Heat-bath dynamics of sequences of 4 letters with forbidden neighbours

Each site of an infinite chain holds one of a, b, c, d. There may be no string bd, cc, cd, db, dc or dd. A configuration's weight has a factor 2 for each a and 3 for each b. At rate 1 each site is redrawn given all the others. Bound the generator's gap Δ in equilibrium.

All bounds are rounded outwards (lower ones down, upper ones up). The percentage width comes from the printed bounds, as does the percentage after “at least”, which is rounded down.

Minus the generator is H = Σhᵢ, with projectors hᵢ = 1 − (conditional average over site i). In each context, with a dot for that site, the odds of a:b:c:d are
2:3:1:1 in a·a
2:3:1:0 in a·b b·a b·b
2:3:0:0 in a·c b·c c·a c·b c·c
Elsewhere its value is forced.
The moves connect all fillings of 2 or more sites, so only constants are invariant.

Path coupling gives Δ ≥ κ if a one-site difference between two copies always heals faster, by κ, than it spreads. The same update rule extends to forbidden configurations, so the copies may pass through those. The difference heals at rate 1, and spreads at the total variation by which it shifts a neighbour's law. When the site beyond is a, b, c, d, that is:
difference | either side | worst total
a/b | 1/7, 0, 0, 0 | 2/7
a/c | 2/7, 1/6, 0, 0 | 4/7
a/d | 5/7, 2/3, 3/5, 0 | 10/7
b/c | 1/6, 1/6, 0, 0 | 1/3
b/d | 2/3, 2/3, 3/5, 0 | 4/3
c/d | 3/5, 3/5, 3/5, 0 | 6/5
So κ = 1 − 10/7 = −3/7, which fails.

H² is H plus anticommutators, and only nearby ones can be negative. They obey {hᵢ,hⱼ} ≥ −c(hᵢ + hⱼ), with c the largest canonical correlation below 1 between the two sites, given the rest. The leading cases, one for each nonzero value:
context | joint weights | c²
a··a | [[4,6,2,2], [6,9,3,0], [2,3,0,0], [2,0,0,0]] | 4900x³ − 1065x² + 66x − 1 = 0, x = 0.117
a··b | [[4,6,2,0], [6,9,3,0], [2,3,0,0], [2,0,0,0]] | 420x² − 51x + 1 = 0, x = (51 + √921)/840
a··c | [[4,6,0,0], [6,9,0,0], [2,3,0,0], [2,0,0,0]] | 3/35
b··b | [[4,6,2,0], [6,9,3,0], [2,3,0,0], [0,0,0,0]] | 1/36
So c ≤ 0.343: H² ≥ (1 − 2c)H gives Δ ≥ 0.314.

The transfer matrix on a, b, c, d is [[2,3,1,1], [2,3,1,0], [2,3,0,0], [2,0,0,0]]. From x⁴ − 5x³ − 7x² + 6x + 6 = 0 its top eigenvalue is 5.975, with left vector (1, 1.416, 0.4043, 0.1674) and right (1, 0.9440, 0.8087, 0.3347). Unrounded, these give P(aa) = 0.123, P(ab) = 0.174, P(ac) = 0.050, P(ad) = 0.021, P(ba) = 0.174, P(bb) = 0.247, P(bc) = 0.070, P(ca) = 0.050, P(cb) = 0.070, P(da) = 0.021.

Upper bounds. A test function Σₓe^(ikx)uₓ gives Δ ≤ f/S, its Dirichlet form over its variance, per site. Below, [w] is 1 where the string w occurs and 0 elsewhere. For u = [a] − [d] at k = π, f sums probability × rate × |change|² over one direction of each move that contributes: (d→a) 0.02060 × 2/7 × 4; (d→b) 0.02060 × 3/7 × 1; (d→c) 0.02060 × 1/7 × 1; a(b→a)a 0.06179 × 2/7 × 1; a(b→a)b 0.08749 × 1/3 × 1; a(b→a)c 0.02498 × 2/5 × 1; a(c→a)a 0.02060 × 2/7 × 1; a(c→a)b 0.02916 × 1/3 × 1; b(b→a)a 0.08749 × 1/3 × 1; b(b→a)b 0.1239 × 1/3 × 1; b(b→a)c 0.03538 × 2/5 × 1; b(c→a) 0.07046 × 1/3 × 1; c(b→a) 0.07046 × 2/5 × 1. S is the Fourier sum of the covariances at all distances, and both come from unrounded values. The best few distinct bounds from each length of string, with k the best multiple of π/2 or π/3 for each u:
u | mean | covariance at distance 0, 1, … | k | S | f | Δ ≤
[c] | 0.120 | 0.106, −0.0145, 0.00238 | π | 0.1403 | 0.1007 | 0.718
[a] − [c] | 0.247 | 0.427, −0.0377, 0.0165 | π | 0.5405 | 0.3934 | 0.728
[a] − [d] | 0.347 | 0.268, −0.0386, 0.0111 | π | 0.3719 | 0.2440 | 0.657
[b] − [d] | 0.471 | 0.290, 0.0250, 0.00767 | 0 | 0.3581 | 0.2724 | 0.761
[ad] | 0.0206 | 0.0202, −0.000424, 0.000730 | π | 0.02262 | 0.01765 | 0.781
[bc] | 0.0705 | 0.0655, −0.00496, 0.000956 | π | 0.0774 | 0.0869 | 1.13
Optimizing u on 2, 3, 4, 5 sites (6, 20, 55, 161 parameters, 0.08 s) gives Δ ≤ 0.574, 0.5599, 0.5597, 0.5596 at k = π.

Lower bounds. Let εₘ be the least nonzero level of m consecutive terms with the worst fixed boundary. Terms more than 1 apart commute, so their products are ≥ 0, and ‖h‖ ≤ 1. Squaring the block and adding its translates, as Knabe did, then gives Δ ≥ (mεₘ − 1)/(m − 1). Gosset and Mozgunov's weights j(m + 1 − j) on the terms give (35/32)(ε₅ − 1/7) at m = 5. A semidefinite program also finds a γ for which H² − γH splits into positive m-term pieces and positive distant products, so Δ ≥ γ.
m | largest matrix | εₘ ≥ | that boundary | Knabe | Gosset–Mozgunov | unknowns in the program | γ | seconds
2 | 10 | 0.6572 | a…a | 0.3144 | 0.3144 | 20 | 0.362 | 0.05
3 | 30 | 0.5798 | a…a | 0.3697 | 0.388 | 243 | 0.548 | 0.2
4 | 85 | 0.5798 | a…d | 0.439 | 0.452 | 2240 | 0.5574 | 4
5 | 246 | 0.5724 | a…a | 0.4655 | 0.469 | – | not run | 0.2

So 0.5574 ≤ Δ ≤ 0.5596, a width of 0.39% of the upper bound. The level ε₅ exceeds Δ by at least 2.2%.